Band bottom of a centred rectangular array of quantum dots with plane group cm

A particle in the infinite continuum has H = −∇²/(4π²) + V. The cell is spanned by perpendicular vectors of lengths 1 and 1.5, with the extra translation (1/2, 1/2). With centres in fractional coordinates, V = −15 in a disc of radius 0.1 centred at (0, 0.95); V = −15 in discs of radius 0.21 centred at (1/4, 1/4) and (1/4, 3/4); and V = 0 elsewhere. Bound its least energy E₀.

Bounds are rounded outwards (lower ones down, upper ones up), and each term in a sum's upper bound is rounded up. Percentage widths come from the printed numbers.

The discs fill f = 2×π×0.1²/1.5 ≈ 0.04189 and 4×π×0.21²/1.5 ≈ 0.36945 of the cell. So ⟨V⟩ ≈ −6.1701, its variance is σ² ≈ 54.481, and −15 ≤ E₀ ≤ −6.17. Wave vectors are listed in the reciprocal basis, so exp(2πi G·r) is periodic for integers G = (h, j) with h + j even, and |G|² = h² + (4/9)j². The ground state is periodic, and every wave but the constant has kinetic energy t = |G|² ≥ 13/9. Temple's bound fails, since 13/9 − 15 doesn't exceed ⟨V⟩. Capping all those t at 13/9 lowers H to 13/9 + V minus 13/9 times the projector on the constant. So E is a lower bound if 13/9 + V − E is positive, with harmonic mean at least 13/9. At E = −14.19 that mean is 1/(0.04189/(13/9 − 0.81) + 0.36945/(13/9 − 0.81) + 0.58866/(13/9 + 14.19)) ≈ 1.458.

The Fourier coefficients are V(G) = Σ V f F S, where F = 2J₁(x)/x at x = 2π|G| × radius, and S is the mean of exp(−2πi G·r) over the centres. Let w sum |V(G)|² over a set of equivalent G, so that by Parseval the w total σ². Off the constant, H ≥ t − 15, so by the Schur complement any E below −122/9 with Σ w/(t − 15 − E) ≤ ⟨V⟩ − E is a lower bound. Try E = −16.46, with F and w calculated from unrounded values:

G | count | t | x | F | S | w | w/(t + 1.46) ≤
(1, 1) | 4 | 13/9 | 0.76, 1.59 | 0.930, 0.717 | 0.951 + 0.309i, 0 | 1.367 | 0.471
(0, 2) | 2 | 16/9 | 0.84, 1.76 | 0.915, 0.660 | 0.809 + 0.588i, −1 | 20.607 | 6.365
(2, 0) | 2 | 4 | 1.26, 2.64 | 0.815, 0.348 | 1, −1 | 4.026 | 0.738
(1, 3) | 4 | 5 | 1.40, 2.95 | 0.773, 0.242 | 0.588 + 0.809i, 0 | 0.943 | 0.146
(2, 2) | 4 | 52/9 | 1.51, 3.17 | 0.741, 0.172 | 0.809 + 0.588i, 1 | 7.370 | 1.019
(0, 4) | 2 | 64/9 | 1.68, 3.52 | 0.688, 0.074 | 0.309 + 0.951i, 1 | 0.925 | 0.108
(3, 1) | 4 | 85/9 | 1.93, 4.05 | 0.601, −0.043 | 0.951 + 0.309i, 0 | 0.570 | 0.053
(2, 4) | 4 | 100/9 | 2.09, 4.40 | 0.543, −0.092 | 0.309 + 0.951i, −1 | 1.935 | 0.154

The remaining 16.74, or 31% of σ², has t ≥ 109/9 and adds at most 1.234. The total, 10.288, is under ⟨V⟩ − E ≥ 10.289, so E₀ ≥ −16.46, which is worse than −14.19, and even than min V.

Now keep all waves below t = Λ, and write [g] for a function's matrix in them. Schur's bound subtracts ([V²] − [V]²)/(Λ − 15 − E) from [V]. Capping the kinetic energy at Λ replaces [V] by [1/(Λ + V − E)]⁻¹ − Λ + E, since a positive g is at least [1/g]⁻¹. Either way, E is a lower bound if t plus that matrix has no eigenvalue below E.

waves | Λ | Ritz (upper) | Schur | capped | width/(⟨V⟩ − E₀) | time
1 | 13/9 | −6.17 | −18.12 | −14.19 | 122% | 5 ms
7 | 4 | −10.66 | −17.22 | −13.46 | 43% | 6 ms
23 | 100/9 | −12.62 | −13.33 | −12.96 | 5.2% | 8 ms
69 | 277/9 | −12.735 | −12.831 | −12.809 | 1.1% | 23 ms
201 | 85 | −12.753 | −12.774 | −12.772 | 0.29% | 0.2 s
597 | 256 | −12.7575 | −12.7616 | −12.7615 | 0.061% | 3.7 s

So −12.7615 ≤ E₀ ≤ −12.7575. The table's percentages take ⟨V⟩ − E₀ as 6.5874. From 69 waves on, the width falls about as Λ^−1.4. The Ritz state has kinetic energy 1.7, and 0.044% and 97% of its weight in the two sets of discs, which fill 4.2% and 37%.

Second-order perturbation theory has Σw/t ≈ 0.946 + 11.591 + 1.007 + 0.189 + 1.276 + 0.130 + 0.060 + 0.174, plus at most 1.383. Its energy, in [−22.93, −21.54], is provably too low.

At other strengths:

V scaled by | ⟨V⟩ | capped, one wave | E₀ from 201 waves
−1 | 6.17 | 0.56 | [1.233, 1.244]
0.25 | −1.54 | −3.04 | [−2.403, −2.399]
1 | −6.17 | −14.19 | [−12.772, −12.753]
4 | −24.68 | −59.16 | [−57.298, −57.222]